Two-dimensional He₂³⁺ at a bond length of 0.4 in a trap, odd in z: from a local energy fitted at a few configurations to a proof

An electron moves in the xz plane around two fixed nuclei on the z axis: A, of charge 2, at z = −0.2, and B, of charge 2, at z = 0.2. Its distances are a from A, b from B and r from the origin. A harmonic trap of frequency 3 is centred on the origin. E is the lowest level that is odd in z. In atomic units, without the constant Coulomb energy between A and B,
  H = −∇²/2 + V, with V = −2/a − 2/b + 9r²/2.
A large variational calculation gives E ≈ −6.1223 (computed). The task is to prove a lower bound without a basis set.

Use the elliptic coordinates λ = 5(a + b)/2 and μ = 5(a − b)/2, and let p = λ² − μ², so that λ ≥ 1, −1 ≤ μ ≤ 1 and V = 9(−1 + λ² + μ²)/50 − 20λ/p. The lowest state is unique and has no nodes beyond those that its symmetry forces, so it is χ times a function of λ and μ that is even in μ, where χ = z. As ∇²χ = 0, ∇²(χf) = χΔf, where Δf = ∇²f + 2∇χ·∇f/χ. Then
  |∇λ|² = 25(λ² − 1)/p, |∇μ|² = 25(1 − μ²)/p, ∇λ·∇μ = 0, Δλ = 75λ/p − 50/(λp), Δμ = 50/(μp) − 75μ/p.

The local energy of φ = χ exp(−S) is
  W = Hφ/φ = V + ΔS/2 − |∇S|²/2.
For any state ψ of this form, integration by parts gives ⟨ψ|H − W|ψ⟩ = ∫|∇ψ − ψ∇φ/φ|²/2 ≥ 0, so E ≥ inf W (Barta's inequality). Here S must be finite inside the region. It may have cusps, but no kink across a line, which would add a delta function to W. It is easy to choose the coefficients that maximize the lowest W on a sample of configurations, but that proves nothing, since the optimum tends to push W down wherever it is not sampled. So minimize W numerically to find a counterexample, a simple configuration where W is lower, add it to the sample, and optimize again. The coefficients are rounded one at a time, optimizing the rest again. Rounding can lower W a little. The final bound is a round number just below inf W, and its gap to E comes from the printed numbers. Where W can diverge, the constraint is that its leading coefficient is not negative. Limits are for ε → 0⁺.

Take S = αλ + β ln(λ) + γμ²/λ, for which
  W = −25β(λ² − 1)/(2λ²p) − 25β/(λ²p) + 25γ(1 − μ²)/(λp) + 25(2γ − α)/(λp) + 25γμ²(λ² − 1)/(λ³p) + 25γμ²/(λ³p) − 50γ²μ²(1 − μ²)/(λ²p) + 75β/(2p) + 9(−1 + λ² + μ²)/50 + 5(15α − 8)λ/(2p) − 225γμ²/(2λp) − 25(β/λ + α − γμ²/λ²)²(λ² − 1)/(2p).
The last two terms of S were picked by scanning about 15 simple ones, with constants sized from the variational wave function. That scan already optimized S over all configurations, and proved E ≥ −6.87 with
  S = 0.79λ + 0.63 ln(λ) − 0.061μ²/λ.
Here the coefficients are found again from a sample, and the known optimum's gap to E sets how finely to round, and when to stop.

Begin with a sample of typical configurations, drawn at random from the variational wave function and moved to the nearest points of a coarse grid:
  λ = 1.5, μ = 1 (on the axis, 0.10 from B): W ≈ −23.6 + 31.7α + 15.6β − 20γ − (3.54α + 2.36β − 1.57γ)²
  λ = 4, μ = 1 (on the axis, 0.60 from B): W ≈ −2.453 + 9.583α + 1.615β − 0.625γ − (3.536α + 0.8839β − 0.221γ)²
  λ = 3, μ = 1 (on the axis, 0.40 from B): W ≈ −5.88 + 13.02α + 2.951β − 1.563γ − (3.536α + 1.179β − 0.3928γ)²
  λ = 1.2, μ = 0.5 (0.14 from B): W ≈ −20.04 + 20.31α + 13.71β + 32.83γ − (2.15α + 1.792β − 0.3732γ)² − (2.339γ)²

Round 1. The best coefficients for the sample are about γ = 0.049, β = −0.38 and α = 1.064, and the lowest W in it is then −4.57. That is above the computed E, so W must be lower somewhere else.
A counterexample is λ = 1, μ = 1 − ε (at B), where
  εW → 25α/4 + 25β/4 − 75γ/4 − 10.
With these coefficients that is −6.6, so W → −∞. Add it to the sample.

Round 2. The best coefficients for the sample are about γ = −0.078, β = 0.556 and α = 0.812, and the lowest W in it is then −6.20.
A counterexample is λ = 1, μ = 0 (between A and B, in the midplane), where
  W = 25α/2 + 25β/2 + 75γ − 20.
With these coefficients that is −8.75. Add it to the sample.

Round 3. The best coefficients for the sample are about γ = −0.058, β = 0.604 and α = 0.822, and the lowest W in it is then −6.56.
A counterexample is λ = 2, μ = 1 (on the axis, 0.20 from B), where
  W ≈ −12.613 + 20.833α + 7.2917β − 6.25γ − (3.5355α + 1.7678β − 0.88388γ)².
With these coefficients that is −6.92. Add it to the sample.

Round 4. The best coefficients for the sample are about γ = −0.061, β = 0.65 and α = 0.77, and the lowest W in it is then −6.86.
No configuration is much lower now. With S = 0.77λ + 0.65 ln(λ) − 0.061μ²/λ, the inequality W ≥ −6.9, with its denominators cleared, was verified rigorously for all configurations by Bernstein subdivision. That proves E ≥ −6.9, which leaves a gap of 0.78 to the computed E. This bound is worse than the −6.87 that the scan had already proved. Without rounding, the lowest W in the sample could reach −6.84 (computed). So no coefficients can give more than about that, and the rest of the gap needs more terms.